Klein–Gordon levels of a spinless particle in the Deutsch potential, from both sides

In the continuum in three dimensions (ħ = c = 1, unit mass), (E − V)²ψ = (1 − ∇²)ψ with V = −1.5(1 − e^(−4r))/r. Bound the lowest positive E for ℓ = 1, ℓ = 2 and ℓ = 3. Errors are relative to the binding energy 1 − E.

Bounds are rounded outwards (lower ones down, upper ones up). Errors come from the printed numbers.

In each sector, and for any φ(r), completing a square gives 1 − ∇² ≥ M = 1 + φ′ + (2ℓ + 2)φ/r − φ². A solution needs (E − V)² ≥ M somewhere, and V ≤ 0, so E ≥ inf L with L = V + √M. From above, a trial energy E < 1 is at or above the level once ⟨(E − V)²⟩ ≥ 1 + ⟨p²⟩ in some state, so any reduced radial function u gives E ≤ ⟨V⟩ + √(1 + ⟨p²⟩ − ⟨V²⟩ + ⟨V⟩²). From a simple start, and with coefficients from convex optimization, each step adds the term that does best and can be rounded and proved in interval arithmetic, with near ties going to the shorter formula. A few of the others, picked by rank, are compared with it, using unrounded and uncertified optima. The tables give L at a few radii, the lower bound's error, and the time to round and prove it. Errors are measured from the middle of a validated node count's interval.

Take ℓ = 1.
1. With φ = 0.99, M = 3.96/r + 0.0199 and L ≥ 0.135, tightest at r ≈ 0.33 and ∞.
2. Adding r/(2 + r) removes 98% of the error. That gain would be 99.9% as large with 1/(1 + r) and 86% with r e^(−2r). With φ = 1.75 − 1.19r/(2 + r), M = 7/r − 2.0625 − 5.95/(2 + r) + 4.165r/(2 + r) + 1.19r/(2 + r)² − 1.4161r²/(2 + r)² and L ≥ 0.599, tightest at r ≈ 2.5.
3. Adding e^(−5r) removes 62% of the error. That gain would be 82% as large with r e^(−2r) and 6.6% with r e^(−0.2r). With φ = 1.71 − 1.157r/(2 + r) − 1.66e^(−5r), M = 6.84/r − 1.9241 − 5.785/(2 + r) + 3.95694r/(2 + r) + 1.157r/(2 + r)² − 1.338649r²/(2 + r)² − 6.64e^(−5r)/r + 13.9772e^(−5r) − 3.84124r e^(−5r)/(2 + r) − 2.7556e^(−10r) and L ≥ 0.6056, tightest at r ≈ 0.69 and 2.3.
4. Adding r/√(4 + r²) removes 85% of the error. That gain would be 96% as large with r e^(−2r) and 37% with r/(0.2 + r). With φ = 1.675 − 0.434r/(2 + r) − 1.62e^(−5r) − 0.4481r/√(4 + r²), φ′ + 4φ/r = 6.7/r − 0.868(5 + 2r)/(2 + r)² + 1.62(5 − 4/r)e^(−5r) − 1.7924(5 + r²)/(4 + r²)^(3/2) and L ≥ 0.60909, tightest at r ≈ 0.85, 2.4 and 47.
A node count gives 0.609687 < E < 0.609688.
step | L(0.4) | L(0.96) | L(1.8) | L(3.1) | L(5) | error | time
1 | 0.157 | 0.507 | 0.657 | 0.655 | 0.601 | 122% | 30 ms
2 | 0.708 | 0.604 | 0.604 | 0.602 | 0.628 | 2.7% | 80 ms
3 | 0.6093 | 0.6073 | 0.6070 | 0.6100 | 0.6375 | 1.0% | 0.2 s
4 | 0.61423 | 0.60923 | 0.60952 | 0.60950 | 0.61075 | 0.15% | 0.4 s
u = r² e^(−1.2r) has ⟨p²⟩ = 1.44, ⟨V⟩ = −7227/8192 ≈ −0.88220 and ⟨V²⟩ = 550827/562432 ≈ 0.97937, so the root is about 1.49630 and E ≤ 0.6141 (1.1%). u = r^1.78 e^(−1.01r) has ⟨p²⟩ ≈ 1.29393, ⟨V⟩ ≈ −0.83368 and ⟨V²⟩ ≈ 0.90101, so the root is about 1.44497 and E ≤ 0.6113 (0.41%). The Schrödinger level, near 0.7216 with its rest mass, is too high by about 29%.

Take ℓ = 2. As V ≥ −1.5/r, N = ½ + √(6.25 − 2.25) ≈ 2.50000 gives E ≥ N/√(N² + 2.25) ≥ 0.85749 (0.16%).
1. With φ = 0.82, M = 4.92/r + 0.3276 and L ≥ 0.559, tightest at r ≈ 0.38 and ∞.
2. Adding r/(0.25 + r²) removes 99.9% of the error. That gain would be about as large with r/(0.2 + r). With φ = 0.512 + 0.5125r/(0.25 + r²), M = 3.072/r + 0.737856 + 3.5875/(0.25 + r²) − 0.5248r/(0.25 + r²) − 1.28765625r²/(0.25 + r²)² and L ≥ 0.85754, tightest at r ≈ 5.4.
3. Adding r/√(25 + r²) removes 81% of the error. That gain would be 96% as large with r e^(−0.5r). With φ = 0.495 + 0.5354r/(0.25 + r²) + 0.01704r/√(25 + r²), φ′ + 6φ/r = 2.97/r + 2.1416(7 + 20r²)/(1 + 4r²)² + 0.01704(175 + 6r²)/(25 + r²)^(3/2) and L ≥ 0.857685, tightest at r ≈ 3.7 and 7.3.
A node count gives 0.8577192 < E < 0.8577193.
step | L(2) | L(3.2) | L(5.3) | L(8) | L(10) | error | time
1 | 0.920 | 0.897 | 0.838 | 0.783 | 0.755 | 210% | 30 ms
2 | 0.85831 | 0.85788 | 0.85755 | 0.85767 | 0.85781 | 0.13% | 0.1 s
3 | 0.857729 | 0.857691 | 0.857692 | 0.857688 | 0.857711 | 0.024% | 0.2 s
u = r³ e^(−0.61r) has ⟨p²⟩ = 0.3721, ⟨V⟩ ≈ −0.304950 and ⟨V²⟩ ≈ 0.111479, so the root is about 1.163450 and E ≤ 0.85850 (0.55%). u = r^2.55 e^(−0.522r) has ⟨p²⟩ ≈ 0.3792102, ⟨V⟩ ≈ −0.3069592 and ⟨V²⟩ ≈ 0.1169305, so the root is about 1.1646904 and E ≤ 0.857732 (0.0090%).

Take ℓ = 3. As V ≥ −1.5/r, N = ½ + √(12.25 − 2.25) ≈ 3.6622777 gives E ≥ N/√(N² + 2.25) ≥ 0.92538788 (0.00056%).
1. With φ = 0.67, M = 5.36/r + 0.5511 and L ≥ 0.742, tightest at r ≈ 0.41 and ∞.
2. Adding r/(0.25 + r²) removes 99.9% of the error. That gain would be 99.9% as large with r/(0.5 + r). With φ = 0.376 + 0.373r/(0.25 + r²), M = 3.008/r + 0.858624 + 3.357/(0.25 + r²) − 0.280496r/(0.25 + r²) − 0.885129r²/(0.25 + r²)² and L ≥ 0.92522, tightest at r ≈ 9.3.
3. Adding r/(1 + r²) removes 99.6% of the error. That gain would be 96% as large with e^(−r). With φ = 0.379021 + 0.4547r/(0.25 + r²) − 0.117005r/(1 + r²), φ′ + 8φ/r = 3.032168/r + 1.8188(9 + 28r²)/(1 + 4r²)² − 0.117005(9 + 7r²)/(1 + r²)² and L ≥ 0.92538769, tightest at r ≈ 8.6.
A node count gives 0.925388298 < E < 0.925388300.
step | L(4) | L(7) | L(10) | L(15) | L(20) | error | time
1 | 1.000 | 0.933 | 0.893 | 0.853 | 0.830 | 246% | 40 ms
2 | 0.92674 | 0.92534 | 0.92523 | 0.92541 | 0.92559 | 0.23% | 0.1 s
3 | 0.92539636 | 0.92538792 | 0.92538776 | 0.92538805 | 0.92538817 | 0.00082% | 0.3 s
u = r⁴ e^(−0.41r) has ⟨p²⟩ = 0.1681, ⟨V⟩ ≈ −0.1537499 and ⟨V²⟩ ≈ 0.0270159, so the root is about 1.0792234 and E ≤ 0.925474 (0.11%). u = r^3.66 e^(−0.379r) has ⟨p²⟩ ≈ 0.1717641134, ⟨V⟩ ≈ −0.1553276441 and ⟨V²⟩ ≈ 0.0279437679, so the root is about 1.0807159768 and E ≤ 0.925388333 (0.000046%).

Without the node counts, the best bounds above put the steps from one of these levels to the next between 0.2463 and 0.2487, and between 0.067655 and 0.067704.